An electron and two charges in a hard spheroid

Let r₁ and r₂ be the distances from z = −1.5 and z = 1.5 on the axis. An electron is kept to r₁ + r₂ < 4.5, with ψ = 0 on the boundary and H = −½∇² + 1/r₁ − 3/r₂, in effective atomic units. Enclose E, the lowest level with L_z = 2, in the 3D continuum.

Bounds are rounded outwards (lower ones down, upper ones up), as are the least and greatest ratios before they are added. Gaps come from the printed numbers.

Removing the wall and the repulsion gives E ≥ −1/2.

With ξ, η = (r₁ ± r₂)/3 and ψ = (x + iy)² f(ξ)g(η), 2r₁r₂(H − ε)ψ/ψ = α(ξ) + β(η), where
  αf = (1 − ξ²)f″ − 6ξf′ − (4.5εξ² + 6ξ)f,
  βg = (η² − 1)g″ + 6ηg′ + (4.5εη² − 12η)g.
For positive f and g that vanish at the wall, min α + min β ≥ 0 proves E ≥ ε, and max α + max β ≤ 0 proves E ≤ ε, since (H − ε)ψ/ψ then has one sign (Barta). Put ξ = 1 + ½t in f and η = 1 − 2t in g, with derivatives in t from now on. When a quotient's numerator and denominator are expanded in t^j(1 − t)^(n − j), it is a weighted mean of the ratios of their coefficients.

At ε = 3.7:
  αf = −(4t + t²)f″ − (12 + 6t)f′ − (22.65 + 19.65t + 4.1625t²)f, and a finite α needs f″(1) = −(18/5)f′(1),
  f = (1 − t)(19 − 19t + 5t²) = 19 − 38t + 24t² − 5t³,
  α = (25.65 − 27t + 61.0125t² − 19.1625t³ − 20.8125t⁴)/(19 − 19t + 5t²),
  with ratios 25.65/19 ≈ 1.350, 75.6/57 ≈ 1.326, 133.9125/62 ≈ 2.160, 124.4625/29 ≈ 4.292, 19.6875/5 ≈ 3.938.
  βg = −(t − t²)g″ − (3 − 6t)g′ + (4.65 − 42.6t + 66.6t²)g,
  g = 14 + 14t − 46t² − 4t³ + 24t⁴ + 9t⁵ − 10t⁶,
  β = (23.1 − 79.3t − 461.9t² + 2201.4t³ − 2232.6t⁴ − 316.95t⁵ + 508.5t⁶ + 1025.4t⁷ − 666t⁸)/(14 + 14t − 46t² − 4t³ + 24t⁴ + 9t⁵ − 10t⁶),
  with ratios 23.1/14 ≈ 1.650, 105.5/126 ≈ 0.837, −370.2/444 ≈ −0.834, −941.7/798 ≈ −1.180, 687.4/784 ≈ 0.877, 2046.75/419 ≈ 4.885, 229.05/117 ≈ 1.958, 26.45/17 ≈ 1.556, 1.65/1 ≈ 1.650.
Since 1.32 − 1.19 > 0, E ≥ 3.7.

At ε = 4.6:
  αf = −(4t + t²)f″ − (12 + 6t)f′ − (26.7 + 23.7t + 5.175t²)f,
  f = (1 − t)(56 − 55t + 14t²) = 56 − 111t + 69t² − 14t³,
  α = (−163.2 − 68.7t + 303.9t² − 47.175t³ − 72.45t⁴)/(56 − 55t + 14t²),
  with ratios −163.2/56 ≈ −2.914, −721.5/169 ≈ −4.269, −881.4/185 ≈ −4.764, −298.275/87 ≈ −3.428, −47.625/15 ≈ −3.175.
  βg = −(t − t²)g″ − (3 − 6t)g′ + (8.7 − 58.8t + 82.8t²)g,
  g = 14 + 37t − 66t² − 70t³ + 99t⁴ + 49t⁵ − 88t⁶ + 26t⁷,
  β = (10.8 + 248.7t − 1464.6t² + 2279.4t³ + 1361.5t⁴ − 4516.9t⁵ − 2895.6t⁶ + 11641.8t⁷ − 8815.2t⁸ + 2152.8t⁹)/(14 + 37t − 66t² − 70t³ + 99t⁴ + 49t⁵ − 88t⁶ + 26t⁷),
  with ratios 10.8/14 ≈ 0.771, 345.9/163 ≈ 2.122, 913.8/734 ≈ 1.245, −102/1680 ≈ −0.061, −430.7/2129 ≈ −0.202, 3990.4/1538 ≈ 2.595, 1813.2/636 ≈ 2.851, 255.4/150 ≈ 1.703, 32.5/19 ≈ 1.711, 2.7/1 ≈ 2.700.
Since −2.91 + 2.86 < 0, E ≤ 4.6.

Polynomials fitted to flatten α and β do better, and are checked exactly. Numerical solutions guide the fits and each ε. The ranges are taken at ε ≈ E, and gaps are relative to the rise 4.62 above the free level for charge 3.
degree | range of α | range of β | lower | upper | relative gap | seconds
2 | 35 | 13 | 2.4 | 10.9 | 1.8 | 0.1
3 | 0.60 | 3.7 | 3.7 | 4.8 | 0.24 | 0.2
4 | 0.55 | 2.1 | 3.91 | 4.42 | 0.11 | 0.1
6 | 0.0028 | 0.16 | 4.103 | 4.132 | 0.0063 | 0.1
8 | 7.0e-6 | 0.0070 | 4.1166 | 4.1178 | 2.6e-4 | 0.2
11 | 1.4e-9 | 6.4e-5 | 4.117192 | 4.117204 | 2.6e-6 | 0.2
15 | 7.0e-14 | 2.5e-8 | 4.1171978662 | 4.1171978706 | 9.5e-10 | 0.2
α and β approach the separation constants −0.7038 and 0.7038 (uncertified).

Varying the wall's ξ:
wall's ξ | lower | upper
1.35 | 6.81193 | 6.81194
1.5 | 4.11719 | 4.11720
1.7 | 2.36446 | 2.36447
1.9 | 1.44481 | 1.44482